Anticommuting sets for a compass model in a field on the complete graph of five sites

Each site has a spin ½ with Pauli matrices X, Y, Z, and a string is a product of these. Enclose the lowest eigenvalue E₀ of
  (a) H = −2Y₁Y₂ − 2Z₁Z₃ − 2X₁X₄ − 2X₁X₅ − 2X₂X₃ − 2Z₂Z₄ − 2Z₂Z₅ − 2Y₃Y₄ − 2Y₃Y₅ − 2X₄X₅ − Z₁ − Z₂ − Z₃ − Z₄ − Z₅
  (b) H = −2X₁X₂ − 2Z₁Z₃ − 2X₁X₄ − 2Y₁Y₅ − 2Y₂Y₃ − 2Z₂Z₄ − 2Z₂Z₅ − 2Y₃Y₄ − 2X₃X₅ − 2X₄X₅ − X₁ − X₂ − X₃ − X₄ − X₅

Bounds are rounded outwards (lower ones down, upper ones up). Percentages come from the rounded numbers as printed.

(a) Giving each term its own lowest eigenvalue, E₀ ≥ −25. These terms anticommute:
  Y₁Y₂ with Z₁Z₃, X₁X₄, X₁X₅, X₂X₃, Z₂Z₄, Z₂Z₅, Z₁, Z₂
  Z₁Z₃ with X₁X₄, X₁X₅, X₂X₃, Y₃Y₄, Y₃Y₅
  X₁X₄ with Z₂Z₄, Y₃Y₄, Z₁, Z₄
  X₁X₅ with Z₂Z₅, Y₃Y₅, Z₁, Z₅
  X₂X₃ with Z₂Z₄, Z₂Z₅, Y₃Y₄, Y₃Y₅, Z₂, Z₃
  Z₂Z₄ with Y₃Y₄, X₄X₅
  Z₂Z₅ with Y₃Y₅, X₄X₅
  Y₃Y₄ with X₄X₅, Z₃, Z₄
  Y₃Y₅ with X₄X₅, Z₃, Z₅
  X₄X₅ with Z₄, Z₅
A sum Σ aP of mutually anticommuting strings squares to Σ a², so it is at least −√(Σ a²). Splitting the terms into such groups,
  −2Y₁Y₂ − 2X₂X₃ − 2Z₁Z₃ ≥ −√(4 + 4 + 4) = −2√3
  −2X₁X₄ − 2Z₂Z₄ − 2Y₃Y₄ ≥ −√(4 + 4 + 4) = −2√3
  −2X₁X₅ − 2Z₂Z₅ − 2Y₃Y₅ ≥ −√(4 + 4 + 4) = −2√3
  −2X₄X₅ − Z₅ ≥ −√(4 + 1) = −√5
  −Z₁ − Z₂ − Z₃ − Z₄ ≥ −4 (term by term)
and E₀ ≥ −4 − 6√3 − √5 ≥ −16.6284.

Putting a = ⟨P⟩ gives Σ⟨P⟩² ≤ 1 on any such set. These inequalities can be added with weights, even where the sets overlap. The weighted sets
  3 × {Y₁Y₂, X₂X₃, Z₂}
  4 × {Y₁Y₂, Z₁Z₃, X₁X₄}
  3 × {Y₁Y₂, X₁X₄, Z₁}
  1 × {Y₁Y₂, X₁X₄, Z₂Z₄}
  2 × {X₂X₃, Z₂Z₄, Y₃Y₄}
  3 × {X₂X₃, Y₃Y₄, Z₃}
  3 × {Z₂Z₄, Y₃Y₄, X₄X₅}
  3 × {Y₃Y₄, X₄X₅, Z₄}
  2 × {Z₁Z₃, X₁X₅, Y₃Y₅}
  3 × {X₁X₅, Z₂Z₅, Y₃Y₅}
  3 × {X₁X₅, Y₃Y₅, Z₅}
  3 × {Z₂Z₅, Y₃Y₅, X₄X₅}
add up to 11⟨Y₁Y₂⟩² + 6⟨Z₁Z₃⟩² + 8⟨X₁X₄⟩² + 8⟨X₁X₅⟩² + 8⟨X₂X₃⟩² + 6⟨Z₂Z₄⟩² + 6⟨Z₂Z₅⟩² + 11⟨Y₃Y₄⟩² + 11⟨Y₃Y₅⟩² + 9⟨X₄X₅⟩² + 3⟨Z₁⟩² + 3⟨Z₂⟩² + 3⟨Z₃⟩² + 3⟨Z₄⟩² + 3⟨Z₅⟩² ≤ 33. By Cauchy–Schwarz, with each squared coupling divided by its coefficient in that sum,
  ⟨H⟩² ≤ 33·(4/11 + 4/6 + 4/8 + 4/8 + 4/8 + 4/6 + 4/6 + 4/11 + 4/11 + 4/9 + 1/3 + 1/3 + 1/3 + 1/3 + 1/3) = 1327/6,
so E₀ ≥ −14.8717.

For an upper bound, start from the state with Z₁ = Z₂ = Z₃ = Z₄ = Z₅ = 1. With c = cos θ and s = sin θ, U = exp(iθG/2) has U†PU = cP + i·sPG if P anticommutes with G. Apply U in turn for
  G = Y₃X₄, c₁ = 24/25, s₁ = 7/25
  G = X₃Y₅, c₂ = 12/13, s₂ = 5/13
  G = Y₁X₄, c₃ = 12/13, s₃ = −5/13
  G = X₁Y₅, c₄ = 12/13, s₄ = −5/13
Only products of the fixed strings have nonzero means in the starting state, so ⟨Y₁Y₂⟩ = ⟨X₂X₃⟩ = 0, ⟨Z₁Z₃⟩ = c₁c₂c₃c₄ = 41472/54925, ⟨X₁X₄⟩ = −s₃ = 5/13, ⟨X₁X₅⟩ = −s₁s₂s₃c₄ − c₂s₄ = 864/2197, ⟨Z₂Z₄⟩ = ⟨Z₄⟩ = c₁c₃ = 288/325, ⟨Z₂Z₅⟩ = ⟨Z₅⟩ = c₂c₄ − s₁s₂s₃s₄ = 1837/2197, ⟨Y₃Y₄⟩ = s₁c₂c₃ = 1008/4225, ⟨Y₃Y₅⟩ = c₁s₂ = 24/65, ⟨X₄X₅⟩ = s₁s₂c₄ + c₂s₃s₄ = 2592/10985, ⟨Z₁⟩ = c₃c₄ = 144/169, ⟨Z₂⟩ = 1, ⟨Z₃⟩ = c₁c₂ = 288/325. This gives ⟨H⟩ = −2·(41472/54925) − 2·(5/13) − 2·(864/2197) − 2·(288/325) − 2·(1837/2197) − 2·(1008/4225) − 2·(24/65) − 2·(2592/10985) − 144/169 − 1 − 288/325 − 288/325 − 1837/2197 ≤ −12.6585.

Hence −14.8717 ≤ E₀ ≤ −12.6585, a gap of 17% of the trial energy's depth below the spectrum's mean (at 0). Numerically (uncertified) E₀ ≈ −13.4178, so the lower bound has 66% of the slack. In the numerical ground state the sets have Σ⟨P⟩² ≈ 0.97, 0.77, 0.88, 0.85, 0.73, 0.86, 0.81, 0.89, 0.77, 0.84, 0.93, 0.81. Equality in the bound would need, among other things, ⟨X₂X₃⟩ ≈ 0.55, ⟨Y₃Y₄⟩ ≈ 0.40 and ⟨Y₃Y₅⟩ ≈ 0.40, where that state has 0.32, 0.27 and 0.27.

(b) Term by term, E₀ ≥ −25. These terms anticommute:
  X₁X₂ with Z₁Z₃, Y₁Y₅, Y₂Y₃, Z₂Z₄, Z₂Z₅
  Z₁Z₃ with X₁X₄, Y₁Y₅, Y₂Y₃, Y₃Y₄, X₃X₅, X₁, X₃
  X₁X₄ with Y₁Y₅, Z₂Z₄, Y₃Y₄
  Y₁Y₅ with Z₂Z₅, X₃X₅, X₄X₅, X₁, X₅
  Y₂Y₃ with Z₂Z₄, Z₂Z₅, X₃X₅, X₂, X₃
  Z₂Z₄ with Y₃Y₄, X₄X₅, X₂, X₄
  Z₂Z₅ with X₃X₅, X₄X₅, X₂, X₅
  Y₃Y₄ with X₃X₅, X₄X₅, X₃, X₄
Grouping the terms,
  −2Z₁Z₃ − 2Y₂Y₃ − 2X₃X₅ ≥ −√(4 + 4 + 4) = −2√3
  −2X₁X₄ − 2Z₂Z₄ − 2Y₃Y₄ ≥ −√(4 + 4 + 4) = −2√3
  −2X₄X₅ − 2Z₂Z₅ − 2Y₁Y₅ ≥ −√(4 + 4 + 4) = −2√3
  −X₁ − X₂ − 2X₁X₂ − X₃ − X₄ − X₅ ≥ −7 (term by term)
and E₀ ≥ −7 − 6√3 ≥ −17.3924.

The weighted sets
  1 × {Z₁Z₃, Y₂Y₃, X₃}
  1 × {X₁X₂, Y₂Y₃, Z₂Z₄}
  1 × {Y₂Y₃, Z₂Z₄, X₂}
  2 × {Z₁Z₃, X₁X₄, Y₃Y₄}
  1 × {Z₂Z₄, Y₃Y₄, X₄}
  1 × {Z₂Z₄, Y₃Y₄, X₄X₅}
  1 × {Y₂Y₃, Z₂Z₅, X₃X₅}
  1 × {X₁X₂, Y₁Y₅, Z₂Z₅}
  1 × {Z₁Z₃, Y₁Y₅, X₁}
  1 × {Y₁Y₅, Z₂Z₅, X₅}
  1 × {Y₁Y₅, Z₂Z₅, X₃X₅}
  1 × {Y₁Y₅, Z₂Z₅, X₄X₅}
add up to 2⟨X₁X₂⟩² + 4⟨Z₁Z₃⟩² + 2⟨X₁X₄⟩² + 5⟨Y₁Y₅⟩² + 4⟨Y₂Y₃⟩² + 4⟨Z₂Z₄⟩² + 5⟨Z₂Z₅⟩² + 4⟨Y₃Y₄⟩² + 2⟨X₃X₅⟩² + 2⟨X₄X₅⟩² + ⟨X₁⟩² + ⟨X₂⟩² + ⟨X₃⟩² + ⟨X₄⟩² + ⟨X₅⟩² ≤ 13. By Cauchy–Schwarz,
  ⟨H⟩² ≤ 13·(4/2 + 4/4 + 4/2 + 4/5 + 4/4 + 4/4 + 4/5 + 4/4 + 4/2 + 4/2 + 1 + 1 + 1 + 1 + 1) = 1209/5,
so E₀ ≥ −15.5500.

For an upper bound, start from the state with X₁ = X₂ = X₃ = X₄ = X₅ = 1. Apply U in turn for
  G = Y₂Z₃X₅, c₁ = 24/25, s₁ = −7/25
  G = Z₃Y₄X₅, c₂ = 24/25, s₂ = −7/25
  G = Z₂Y₅, c₃ = 24/25, s₃ = 7/25
  G = Y₁Z₅, c₄ = 40/41, s₄ = −9/41
Then ⟨X₁X₂⟩ = c₁c₃c₄ = 4608/5125, ⟨Z₁Z₃⟩ = s₁s₃s₄ = 441/25625, ⟨X₁X₄⟩ = c₂c₄ = 192/205, ⟨Y₁Y₅⟩ = −c₃s₄ = 216/1025, ⟨Y₂Y₃⟩ = −s₁c₂c₃ = 4032/15625, ⟨Z₂Z₄⟩ = s₁s₂ = 49/625, ⟨Z₂Z₅⟩ = s₃ = 7/25, ⟨Y₃Y₄⟩ = −c₁s₂ = 168/625, ⟨X₃X₅⟩ = c₁c₂c₃c₄ = 110592/128125, ⟨X₄X₅⟩ = c₂c₃c₄ = 4608/5125, ⟨X₁⟩ = c₄ = 40/41, ⟨X₂⟩ = c₁c₃ = 576/625, ⟨X₃⟩ = c₁c₂ = 576/625, ⟨X₄⟩ = c₂ = 24/25, ⟨X₅⟩ = c₃c₄ = 192/205. This gives ⟨H⟩ = −2·(4608/5125) − 2·(441/25625) − 2·(192/205) − 2·(216/1025) − 2·(4032/15625) − 2·(49/625) − 2·(7/25) − 2·(168/625) − 2·(110592/128125) − 2·(4608/5125) − 40/41 − 576/625 − 576/625 − 24/25 − 192/205 ≤ −14.1377.

Hence −15.5500 ≤ E₀ ≤ −14.1377, a gap of 10% of the trial energy's depth below the spectrum's mean (at 0). Numerically E₀ ≈ −14.4972, so the lower bound has 75% of the slack. In the ground state the sets have Σ⟨P⟩² ≈ 0.91, 0.86, 0.93, 0.91, 0.99, 0.90, 0.85, 0.84, 0.99, 0.99, 0.82, 0.92. Equality in the bound would need, among other things, ⟨Y₃Y₄⟩ ≈ 0.42, ⟨Z₂Z₄⟩ ≈ 0.42 and ⟨Z₁Z₃⟩ ≈ 0.42, where that state has 0.23, 0.23 and 0.25.